Ground-state bootstrap of three planar rotors with cosine coupling

The angles φⱼ have period 2π, and nⱼ = −i ∂/∂φⱼ has no cut-off. H = n₁² + n₂² + 0.5n₃² + V, with
  V = 2 cos 2φ₁ + cos(φ₁ + φ₂) + 2 cos 2φ₂ + 4 cos(φ₂ − φ₃) + 2 cos 2φ₃.
Bound the ground energy E₀ on both sides.

Bounds are rounded outwards (lower ones down, upper ones up). Gaps and growth factors come from the printed numbers.

The ground state is invariant under (φ₁, φ₂, φ₃) → (−φ₁, −φ₂, −φ₃) and (φ₁, φ₂, φ₃) → (φ₁ + π, φ₂ + π, φ₃ + π). For an angle θ, write i[H, θ] = 2κm with [θ, m] = i, and V′ = i[m, V]. The stationarity of m sin tθ is the recursion 2κt⟨m cos tθ m⟩ = ⟨V′ sin tθ⟩ − ½κt³⟨cos tθ⟩. For instance, at t = 1:
  θ = 2φ₁: κ = 4, m = 0.5n₁, V′ = −2 sin 2φ₁ − 0.5 sin(φ₁ + φ₂)
    ⟨m cos θ m⟩ = (−4 − 8⟨cos 2φ₁⟩ − ⟨cos(φ₁ − φ₂)⟩ + 4⟨cos 4φ₁⟩ + ⟨cos(3φ₁ + φ₂)⟩)/32
  θ = φ₁ + φ₂: κ = 2, m = 0.5n₁ + 0.5n₂, V′ = −2 sin 2φ₁ − sin(φ₁ + φ₂) − 2 sin 2φ₂ − 2 sin(φ₂ − φ₃)
    ⟨m cos θ m⟩ = −0.125 − 0.25⟨cos(φ₁ + φ₂)⟩ − 0.25⟨cos(φ₁ + φ₃)⟩ − 0.5⟨cos(φ₁ − φ₂)⟩ + 0.25⟨cos(3φ₁ + φ₂)⟩ + 0.125⟨cos(2φ₁ + 2φ₂)⟩ + 0.25⟨cos(φ₁ + 3φ₂)⟩ + 0.25⟨cos(φ₁ + 2φ₂ − φ₃)⟩
  θ = 2φ₂: κ = 4, m = 0.5n₂, V′ = −0.5 sin(φ₁ + φ₂) − 2 sin 2φ₂ − 2 sin(φ₂ − φ₃)
    ⟨m cos θ m⟩ = (−4 − ⟨cos(φ₁ − φ₂)⟩ − 8⟨cos 2φ₂⟩ − 4⟨cos(φ₂ + φ₃)⟩ + ⟨cos(φ₁ + 3φ₂)⟩ + 4⟨cos 4φ₂⟩ + 4⟨cos(3φ₂ − φ₃)⟩)/32

For a real periodic F, H is the local energy ε = (H exp F)/exp F plus a positive form in the operators ∂ⱼ − ∂ⱼF. Take
  F = −0.36 cos 2φ₁ − 0.13 cos(φ₁ + φ₂) − 0.38 cos 2φ₂ − 0.56 cos(φ₂ − φ₃) − 0.61 cos 2φ₃
  ∂₁F = 0.72 sin 2φ₁ + 0.13 sin(φ₁ + φ₂)
  ∂₂F = 0.13 sin(φ₁ + φ₂) + 0.76 sin 2φ₂ + 0.56 sin(φ₂ − φ₃)
  ∂₃F = −0.56 sin(φ₂ − φ₃) + 1.22 sin 2φ₃
  ε = −1.1722 + 0.56 cos 2φ₁ + 0.74 cos(φ₁ + φ₂) − 0.0728 cos(φ₁ + φ₃) − 0.1924 cos(φ₁ − φ₂) + 0.48 cos 2φ₂ − 0.7672 cos(φ₂ + φ₃) + 3.16 cos(φ₂ − φ₃) + 0.78 cos 2φ₃ + 0.2592 cos 4φ₁ + 0.0936 cos(3φ₁ + φ₂) + 0.0169 cos(2φ₁ + 2φ₂) + 0.0988 cos(φ₁ + 3φ₂) + 0.0728 cos(φ₁ + 2φ₂ − φ₃) + 0.2888 cos 4φ₂ + 0.4256 cos(3φ₂ − φ₃) + 0.2352 cos(2φ₂ − 2φ₃) + 0.3416 cos(φ₂ − 3φ₃) + 0.3721 cos 4φ₃
A sum of squares proves ε ≥ −6.27, so E₀ ≥ −6.27.

At level L, an operator O combines products of up to L of V's exponentials, and of up to L − 1 with one nⱼ. Every state has ⟨O†O⟩ ≥ 0, and the ground state is stationary and has ⟨O†[H, O]⟩ ≥ 0 too. The least and greatest ⟨H⟩ that they allow bound E₀, by exactly checked semidefinite duals. The gap is from the lower bound to the best trial energy, relative to the energy gained from V, −E₀ ≈ 5.28.

L | operators | lower, from ⟨O†O⟩ alone | lower | upper | gap | seconds
1 | 14 | −5.85 | −5.74 | none | 0.088 | 0.1
2 | 86 | −5.297 | −5.2846 | −1.85 | 0.0018 | 34

Trial states give E₀ ≤ −5.203 (a product state) and E₀ ≤ −5.2750 (all |nⱼ| ≤ 9). With constraints left out at level 2:

restriction | lower | distance from the best trial energy grows by
no exponential multiplies an nⱼ | −5.351 | ×7.9
⟨O†[H, O]⟩ ≥ 0 only at level 1, stationarity kept | −5.295 | ×2.1
no new operator uses 2φ₁ | −5.321 | ×4.8

The constraints bound other means too. The last two columns are uncertified.

mean of | certified at level 2, with ⟨H⟩ ≤ the trial energy | an optimum of ⟨O†O⟩ ≥ 0 at level 1 | product state
cos(φ₁ + φ₂) | [−0.761, −0.709] | −0.68 | −0.74
cos(φ₂ − φ₃) | [−0.8406, −0.8353] | −0.84 | −0.82
cos 2φ₁ | [−0.534, −0.504] | −0.58 | −0.52
cos 2φ₂ | [−0.6106, −0.6019] | −0.61 | −0.63

Second-order perturbation theory gives −7.58, which is provably too low. The harmonic approximation min V + ½Σω, with min V ≈ −11 and ω ≈ 3.15, 4.21, 5.32, gives −4.66, which is provably too high.